Dicke model of 4 + 4 qubits with a direct dipole coupling

Qubits with Pauli matrices X, Y, Z form groups of N = 4 and 4, and Σₛ sums over group s. They couple to an untruncated mode through q = a + a† and yₛ = ΣₛXᵢ/√Nₛ. In units of a's quantum,
H = a†a + 0.5Σ₁Zᵢ + 2Σ₂Zᵢ + 0.25qy₁ + 0.2qy₂ + 0.5y₂².
Enclose the ground energy E over all spin sectors, and ⟨q²⟩.

Bounds are rounded outwards (lower ones down, upper ones up), and product states' energies are rounded up. Gaps and percentage errors come from the printed numbers.

With |A|² = A†A, a†a = |a − a†|²/4 + q²/4 − 1/2, so the commuting coordinates x = (q, y₁, y₂) have the potential xᵀKx/4, with K = [1, 0.5, 0.4; 0.5, 0, 0; 0.4, 0, 2]. The qubits' splittings are Δ = 1, 4. If each group were an oscillator (Holstein–Primakoff), the squared frequencies would be the eigenvalues of diag(1, 1, 4)(K + diag(0, 1, 4)), so z³ − 26z² + 48.11z − 17.36 = 0 and z ≈ 0.486, 1.49, 24.0. The unrounded roots estimate E as (Σ√z − 6)/2 − 10 ≈ −9.59094. A product state with ⟨X⟩ = 0, 0, and each mode in its best Gaussian state, gives E ≤ −9.50000. Ritz's method on 775 permutation-symmetric states about it gives E ≤ −9.58171, a gain of C ≈ 0.0817.

From below, subtract |A|²/4 for one operator A on each mode and each qubit, as if the ground state were a Gaussian in x.
For a: A = (a − a†) + 0.956q + 0.261y₁ + 0.071y₂. Its commutator leaves (0.956 − 1)/2 = −0.022.
For a qubit of group 1: A = −icY + 1.014(X − y₁/√4) + (0.257q + 0.979y₁ − 0.003y₂)/√4. Its own X has the weight 1.014 + (0.979 − 1.014)/4 = 1.00525, so c = 1/1.00525 ≈ 0.994777 makes the commutator supply 0.5Z. In the sum over the group, Σ(X − y/√N)² = N − y² and its cross terms cancel, so the group costs 4(c² + 1.014²)/4 ≤ 2.01778.
For a qubit of group 2: A = −icY + 1.888(X − y₂/√4) + (0.141q − 0.007y₁ + 2.357y₂)/√4. Its own X has the weight 1.888 + (2.357 − 1.888)/4 = 2.00525, so c = 4/2.00525 ≈ 1.994764, and the cost is 4(c² + 1.888²)/4 ≤ 7.54363.
Let W's rows be the linear forms in x that end each A. What is left of K is
K + diag(0, 1.014², 1.888²) − WᵀW = [0.000134, −0.000132, 0.000558; −0.000132, 0.001585, 0.000905; 0.000558, 0.000905, 0.004045].
That is positive semidefinite, with the nonzero pivots 1.3e-4, 0.0015, 2.7e-4, so E ≥ −0.022 − 2.01778 − 7.54363 = −9.58341.

With more digits, and with parts of W left out:
restriction | lower bound | gap/C | time
no x in the mode's A (adiabatic) | −10.042 | 5.6 | 10 ms
W diagonal | −10.060 | 5.9 | 10 ms
no q in the qubits' A | −9.643 | 0.75 | 10 ms
no y in the mode's A | −9.616 | 0.42 | 10 ms
no restriction | −9.58208 | 0.0045 | 10 ms
The oscillator estimate is too low by 11% of C.

Re-optimized squares give H + 0.01q² ≥ −9.5709 and H − 0.01q² ≥ −9.59355. Subtracting E ≤ −9.58171 and dividing shows 1.081 ≤ ⟨q²⟩ ≤ 1.184 in the ground state, where a's vacuum has 1.

With one thing changed, and C taken afresh in each row:
change | product state's ⟨X⟩ | its energy | oscillator estimate | E | gap/C
mode–qubit couplings × 0.25 | 0, 0 | −9.50000 | −9.55282 | [−9.54405, −9.54391] | 0.0032
× 0.5 | 0, 0 | −9.50000 | −9.55991 | [−9.55119, −9.55103] | 0.0031
× 0.75 | 0, 0 | −9.50000 | −9.57227 | [−9.56357, −9.56337] | 0.0032
× 1.5 | 0, 0 | −9.5000 | −9.6578 | [−9.6453, −9.6430] | 0.016
× 2 | 0.468, 0.077 | −9.515 | unstable | [−9.788, −9.767] | 0.083
each N × 4 | 0, 0 | −39.50000 | −39.59094 | [−39.58885, −39.58873] | 0.0014
each N × 20 | 0, 0 | −199.500000 | −199.590944 | [−199.590534, −199.590507] | 3.0e-4